Li₃He¹⁰⁺ as an even chain: a lower bound from the local energy of a combination of Slater functions

An electron moves around these fixed nuclei, with positions (x, y, z) in bohr:
  1: charge 2 at (0, 0, −1.092)
  2: charge 3 at (0, 0, −0.492)
  3: charge 3 at (0, 0, 0.108)
  4: charge 3 at (0, 0, 0.708)
E is the ground-state energy. In atomic units, without the constant repulsion between the nuclei, H = −∇²/2 + V, where V is the sum over the nuclei of −(charge)/(distance from the nucleus). Write Δ for ∇².
A variational calculation with many Gaussians gives E ≈ −16.51 (computed). The task is to prove a lower bound without a basis set.

Terms that are alike share a coefficient, and are written as sums:
  Σ is over all the nuclei
  Σ_A is over nucleus 1
  Σ_D is over nucleus 4
  Σ_K is over the pair (1, 2), 0.60 apart
  Σ_L is over the pair (2, 3), 0.60 apart
  Σ_M is over the pair (3, 4), 0.60 apart
Inside a sum, a is the electron's distance from the first nucleus and b from the second. So |∇a| = 1 and Δa = 2/a, and c = ∇a·∇b is the cosine of the angle between the directions to the two nuclei. Also r² = x² + y² + z².

For a positive function P, which may have cusps but no kink across a surface, the local energy of φ = P is
  W = Hφ/φ = V − ΔP/(2P).
For any state ψ, integration by parts gives ⟨ψ|H − W|ψ⟩ = ∫|∇ψ − ψ∇φ/φ|²/2 ≥ 0, so E ≥ inf W (Barta's inequality). If P is a linear combination of fixed functions, W ≥ a given bound is one linear constraint on the coefficients for each point, so the best bound comes from linear programs, and needs no integrals. Only a few constraints are active. Adding a multiple of f to P changes W at the rate ((V − W)f − Δf/2)/P. The sum of these rates, weighted by the active constraints' Lagrange multipliers, is the rate at which the best bound starts to change, so it gives the coefficient's sign. The exception is an f that outgrows P far away, as a negative coefficient would then make P negative. Limits are for ε → 0⁺. Where W diverges, the constraint is that its leading coefficient is not negative, and the rates are those of that coefficient. The rates use the printed coefficients. Multipliers and optimized values are only computed. The multipliers add up to 1, apart from those where W diverges, and negligible ones are left out. “Proved” means that P > 0 and W ≥ the bound were verified for all configurations by interval arithmetic on boxes, with 1/r as a coordinate far away, and with each pole bounded through its coefficient. Proved bounds are rounded down, and the gaps and their percentages come from the bounds and E as printed.

Far away, W tends to −k²/2 if P falls off as exp(−kr), so the bound can only approach E if k ≤ √(−2E) ≈ 5.75. Start with equal orbitals on all the nuclei, P = Σ(exp(−4.9a)). At a nucleus, W has a pole with coefficient 4.9/P minus the charge. For one nucleus of each kind:
  nucleus 1: P ≈ 1.056, coefficient 2.640
  nucleus 2: P ≈ 1.109, coefficient 1.418
  nucleus 3: P ≈ 1.109, coefficient 1.418
  nucleus 4: P ≈ 1.056, coefficient 1.640
No pole is negative, and E ≥ −21.8 is proved, which leaves a gap of 5.3 to the computed E. W is lowest at (0, 0, −0.19), 0.30 from nuclei 2 and 3, which is constraint (1).

Each new term comes from a scan of simple ones, with exponents and constants sized from the variational calculation. Every candidate in turn is added, with all the coefficients roughly optimized, and is set aside if that fails or makes them very large. One of the rest is picked by how close its bound comes to the computed E, with a penalty for a long formula. The other candidates shown are sampled afterwards, favouring those that gain, but leaving out any that beat it or nearly tie. Pairs of the candidates shown are tried too, though some may be skipped. A pair is kept only if it looks clearly better than those tried that include the term picked and have no tiny coefficient. The search also tries dropping a term that it added earlier. These tries are reported only when they are adopted.

Round 1. About 120 candidates are tried for a term βf, including these:
  f = Σ_A(a² exp(−4.9a)), Δf = Σ_A((6 − 29.4a + 24.01a²) exp(−4.9a)). It outgrows P far away, so β ≥ 0.
  f = Σ_L((a − b) exp(−4.9a)), Δf = Σ_L((2/a − 9.8(a − b)/a − 2/b + 9.8(c − 1) + 24.01(a − b)) exp(−4.9a)).
  f = Σ_K(exp(−5a − 5b)), Δf = Σ_K((−10/a − 10/b + 50 + 50c) exp(−5a − 5b)).
  f = Σ_K(ab exp(−7.5a − 7.5b)), Δf = Σ_K((2a/b + 2b/a − 15a(2 + c) − 15b(2 + c) + 2c + 112.5ab(1 + c)) exp(−7.5a − 7.5b)).
  f = Σ_D(a² exp(−4.9a)), Δf = Σ_D((6 − 29.4a + 24.01a²) exp(−4.9a)). It outgrows P far away, so β ≥ 0.
  f = Σ_K(exp(−2.45a − 4.9b)), Δf = Σ_K((−4.9/a − 9.8/b + 6.0025(5 + 4c)) exp(−2.45a − 4.9b)).
  f = exp(−4.9√(0.5 + r²)), Δf = (24.01r²/(0.5 + r²) + 4.9r²/((0.5 + r²)√(0.5 + r²)) − 14.7/√(0.5 + r²)) exp(−4.9√(0.5 + r²)).
With all the coefficients optimized again:
  f | rate at (1) | best β | bound
  Σ_A(a² exp(−4.9a)) | −0.064 | no gain (meaning under about 1% of what is left to gain)
  Σ_L((a − b) exp(−4.9a)) | 4.6 | 0.24 | −20.7
  Σ_K(exp(−5a − 5b)) | −0.16 | −0.99 | −21.6
  Σ_K(ab exp(−7.5a − 7.5b)) | −0.0022 | −43 | −21.7
  Σ_D(a² exp(−4.9a)) | −0.064 | no gain
  Σ_K(exp(−2.45a − 4.9b)) | −0.61 | −0.58 | −21.4
  exp(−4.9√(0.5 + r²)) | 0.30 | 16 | −20.2
Keep exp(−4.9√(0.5 + r²)), so that P = Σ(exp(−4.9a)) + β exp(−4.9√(0.5 + r²)).
With β = 16, E ≥ −20.2 is proved, which leaves a gap of 3.7.
At the optimum, the active constraints are:
  (1) (0, 0, 0.43), 0.28 from nucleus 4: multiplier 0.99
  (2) (0, 0, 0.05), 0.058 from nucleus 3: multiplier 0.01

Round 2. About 120 candidates are tried for a term γf, including these:
  f = z² exp(−4.9√(0.5 + r²))/(0.5 + r²), Δf = (2/(0.5 + r²) − 34.3z²/((0.5 + r²)√(0.5 + r²)) − 14z²/(0.5 + r²)² + 24.01r²z²/(0.5 + r²)² + 24.5r²z²/((0.5 + r²)²√(0.5 + r²)) + 8r²z²/(0.5 + r²)³) exp(−4.9√(0.5 + r²)).
  f = Σ_D(a exp(−4.9a)), Δf = Σ_D((2/a − 19.6 + 24.01a) exp(−4.9a)). It outgrows P far away, so γ ≥ 0.
  f = Σ_L((a + b) exp(−2.45a − 2.45b)), Δf = Σ_L((2/a − 4.9(a + b)/a + 2/b − 4.9(a + b)/b − 9.8(1 + c) + 12.005(1 + c)(a + b)) exp(−2.45a − 2.45b)). It outgrows P far away, so γ ≥ 0.
  f = Σ_D(exp(−10a)), Δf = Σ_D((100 − 20/a) exp(−10a)).
With all the coefficients optimized again:
  f | rates at (1), (2) | weighted sum | best γ | bound
  z² exp(−4.9√(0.5 + r²))/(0.5 + r²) | 0.076, −0.046 | 0.075 | 9.3 | −19.7
  Σ_D(a exp(−4.9a)) | 0.55, −0.82 | 0.54 | 0.42 | −20.0
  Σ_L((a + b) exp(−2.45a − 2.45b)) | −0.13, −2.9 | −0.16 | no gain
  Σ_D(exp(−10a)) | −1.5, −0.080 | −1.5 | −0.21 | −20.0
Keep z² exp(−4.9√(0.5 + r²))/(0.5 + r²), so that P = Σ(exp(−4.9a)) + β exp(−4.9√(0.5 + r²)) + γz² exp(−4.9√(0.5 + r²))/(0.5 + r²).
With γ = 9 and β = 13, E ≥ −19.7 is proved, which leaves a gap of 3.2.
At the optimum, the active constraints are:
  (1) (0, 0, −0.27), 0.22 from nucleus 2: multiplier 0.63
  (2) (0, 0, −0.06), 0.17 from nucleus 3: multiplier 0.37

Round 3. So far k = 4.9. Try other values in P = Σ(exp(−ka)) + β exp(−k√(0.5 + r²)) + γz² exp(−k√(0.5 + r²))/(0.5 + r²), optimizing the coefficients for each:
  k = 4.1: −20.4
  k = 4.5: −20.0
  k = 4.9: −19.7
  k = 5.4: −19.5
  k = 5.7: −19.8
Keep k = 5.4, so that P = Σ(exp(−5.4a)) + β exp(−5.4√(0.5 + r²)) + γz² exp(−5.4√(0.5 + r²))/(0.5 + r²).
With γ = 20 and β = 17, E ≥ −19.6 is proved, which leaves a gap of 3.1.
At the optimum, the active constraints are:
  (1) (0, 0, −0.76), 0.27 from nucleus 2: multiplier 0.71
  (2) (0, 0, −0.12), 0.23 from nucleus 3: multiplier 0.29

Round 4. About 120 candidates are tried for a term δf, including these:
  f = Σ_K(ab exp(−7.5a − 7.5b)).
  f = exp(−5.4√(0.1 + r²)), Δf = (29.16r²/(0.1 + r²) + 5.4r²/((0.1 + r²)√(0.1 + r²)) − 16.2/√(0.1 + r²)) exp(−5.4√(0.1 + r²)).
  f = Σ_L(exp(−4.32a − 1.08b)), Δf = Σ_L((−8.64/a − 2.16/b + 1.1664(17 + 8c)) exp(−4.32a − 1.08b)).
  f = Σ_K((b² − a²) exp(−15b)), Δf = Σ_K((30a²/b − 90b − 225a² + 60ac + 225b²) exp(−15b)).
  f = Σ_K((b² − a²) exp(−10b)), Δf = Σ_K((20a²/b − 60b − 100a² + 40ac + 100b²) exp(−10b)).
  f = Σ_M(exp(−2.7a − 2.7b)/(a + b)), Δf = Σ_M((−5.4/(a(a + b)) − 5.4/(b(a + b)) + 14.58(1 + c)/(a + b) − 2/(a(a + b)²) − 2/(b(a + b)²) + 10.8(1 + c)/(a + b)² + 4(1 + c)/(a + b)³) exp(−2.7a − 2.7b)).
With all the coefficients optimized again:
  f | rates at (1), (2) | weighted sum | best δ | bound
  Σ_K(ab exp(−7.5a − 7.5b)) | 0.069, −0.00089 | 0.049 | 3.4 | −19.36
  exp(−5.4√(0.1 + r²)) | −0.20, 2.7 | 0.64 | 1.4 | −19.05
  Σ_L(exp(−4.32a − 1.08b)) | −0.11, 0.72 | 0.13 | no gain
  Σ_K((b² − a²) exp(−15b)) | 0.71, 0.22 | 0.57 | 0.32 | −19.34
  Σ_K((b² − a²) exp(−10b)) | 1.7, 0.38 | 1.3 | 0.16 | −19.33
  Σ_M(exp(−2.7a − 2.7b)/(a + b)) | −0.027, −1.0 | −0.31 | no gain
Keep exp(−5.4√(0.1 + r²)), so that P = Σ(exp(−5.4a)) + β exp(−5.4√(0.5 + r²)) + γz² exp(−5.4√(0.5 + r²))/(0.5 + r²) + δ exp(−5.4√(0.1 + r²)).
With δ = 1, γ = 70 and β = 14, E ≥ −19.1 is proved, which leaves a gap of 2.6.

Round 5. About 120 candidates are tried for a term ηf, including these:
  f = Σ_L((a − b) exp(−5.4a)), Δf = Σ_L((2/a − 10.8(a − b)/a − 2/b + 10.8(c − 1) + 29.16(a − b)) exp(−5.4a)).
  f = Σ_L(exp(−2.7a − 2.7b)/(a + b)), Δf = Σ_L((−5.4/(a(a + b)) − 5.4/(b(a + b)) + 14.58(1 + c)/(a + b) − 2/(a(a + b)²) − 2/(b(a + b)²) + 10.8(1 + c)/(a + b)² + 4(1 + c)/(a + b)³) exp(−2.7a − 2.7b)).
  f = Σ_K(exp(−5.4a − 2.7b)), Δf = Σ_K((−10.8/a − 5.4/b + 7.29(5 + 4c)) exp(−5.4a − 2.7b)).
  f = Σ_K(ab exp(−5a − 5b)), Δf = Σ_K((2a/b + 2b/a − 10a(2 + c) − 10b(2 + c) + 2c + 50ab(1 + c)) exp(−5a − 5b)).
With all the coefficients optimized again:
  f | best η | bound
  Σ_L((a − b) exp(−5.4a)) | −0.36 | −18.73
  Σ_L(exp(−2.7a − 2.7b)/(a + b)) | −0.14 | −18.97
  Σ_K(exp(−5.4a − 2.7b)) | 0.44 | −18.22
  Σ_K(ab exp(−5a − 5b)) | 25 | −18.14
Keep Σ_K(ab exp(−5a − 5b)), so that P = Σ(exp(−5.4a)) + β exp(−5.4√(0.5 + r²)) + γz² exp(−5.4√(0.5 + r²))/(0.5 + r²) + δ exp(−5.4√(0.1 + r²)) + η Σ_K(ab exp(−5a − 5b)).
With η = 20, δ = 1.2, γ = 56 and β = 14, E ≥ −18.18 is proved, which leaves a gap of 1.7.
The search went further, but those steps are left out, as each gained little or was not proved.

In all, P = Σ(exp(−5.4a)) + 14 exp(−5.4√(0.5 + r²)) + 56z² exp(−5.4√(0.5 + r²))/(0.5 + r²) + 1.2 exp(−5.4√(0.1 + r²)) + 20 Σ_K(ab exp(−5a − 5b))
gives E ≥ −18.18. The gap is 10% of the binding energy, −E.